Temple and Schur bounds for Mn₅ as a centred tetrahedron

All 5 sites are Mn³⁺ (s = 2). H = Σ J Sᵢ·Sⱼ over 10 bonds (model values, cm⁻¹):
J = 25 on 2–5
J = 20 on 1–5, 3–5, 4–5
J = 5 on 1–4
J = 4 on 1–2, 1–3, 2–3, 2–4, 3–4
Bound E(S), the lowest energy of total spin S, and find the ground state's spin.

Bounds are rounded outwards (lower ones down, upper ones up), and the squared elements w and the terms of Schur's sum are rounded up. Errors and differences come from the printed numbers.

With S(…) summing spins, H is H₀ = 5 S₁·S₄ + 4 S(1,4)·S₃ + 4 S(1,3,4)·S₂ + 20 S(1,2,3,4)·S₅ plus V = 5 S₂·S₅. If S(1,4), S(1,3,4) and S(1,2,3,4) have spins a, b and c, H₀ has Kambe's levels ε = 0.5 a(a+1) − 8 c(c+1) + 10 S(S+1) − 114. Also 5 S₂·S₅ ≥ −5×2×(2 + 1) = −30.

By Weyl, a sector's nth level is at least its nth ε − 30; ρ is this bound for n = 2. Its first Kambe state has ⟨H⟩ = η ≥ E, where each bond of V adds J × projection factors × the dot product of the groups it joins. V's squared elements w to other states follow from 6j symbols, and only nonzero ones are listed. Temple gives E ≥ η − Σw/(ρ − η) if η < ρ. The Schur complement gives E ≥ L if L < ρ and Σ w/(ε − 30 − L) ≤ η − L.

S = 6, 35 multiplets: (a, b, c) = (4, 6, 8) at ε = −260, (3, 5, 7) at −136, (4, 5, 7) at −132, (4, 6, 7) at −132, …
  η = −260 + 5×(1/4)×(−18) = −282.5, and ρ = −166.
  To (4, 6, 7) at −132: w = 5²×51/20 = 63.75
  Temple: E ≥ −282.5 − 63.75/116.5 ≥ −283.048.
  Schur: L = −283.027 works, as 63.75/121.027 ≤ 0.5268 ≤ 0.527.

S = 5, 51 multiplets: (a, b, c) = (3, 5, 7) at ε = −256, (4, 5, 7) at −252, (4, 6, 7) at −252, (2, 4, 6) at −147, …
  η = −256 + 5×(2/7)×(−16) = −1952/7, between −278.8572 and −278.8571, and ρ = −282.
  To (3, 5, 6) at −144: w = 5²×1500/637 < 58.87
  Temple fails, as η ≥ ρ.
  Schur: L = −282.001 works, as 58.87/108.001 ≤ 0.5451 ≤ 3.1438. Only L < ρ stops L from rising, although V doesn't couple the first state to the second.

Diagonalization certifies −282.95109 ≤ E(6) ≤ −282.95108. Errors from that upper end, relative to η − E ≈ −282.5 + 282.95108 = 0.45108, with Schur and Ritz keeping the lowest Kambe states exactly:
  Weyl: ≥ −290 (1563%)
  Temple: ≥ −283.048 (21%)
  1 to 2 states: ≥ −283.027 (17%), ≤ −282.5 (100%)
  4 to 5 states: ≥ −282.95136 (0.062%), ≤ −282.9488 (0.51%)
  10 states: ≥ −282.95110 (<0.01%), ≤ −282.95108 (<0.01%)
Second-order perturbation theory, −282.5 − 63.75/128 ≈ −282.998, is too low by 10% of η − E.

For other spins Weyl gives E(4) ≥ −277 from (2, 4, 6), E(3) ≥ −263 from (1, 3, 5), E(2) ≥ −244 from (0, 2, 4), and no less for the rest. So S = 6 is lowest, by between −282.001 + 282.95108 = 0.95008 and −278.8571 + 282.95109 = 4.09399 cm⁻¹.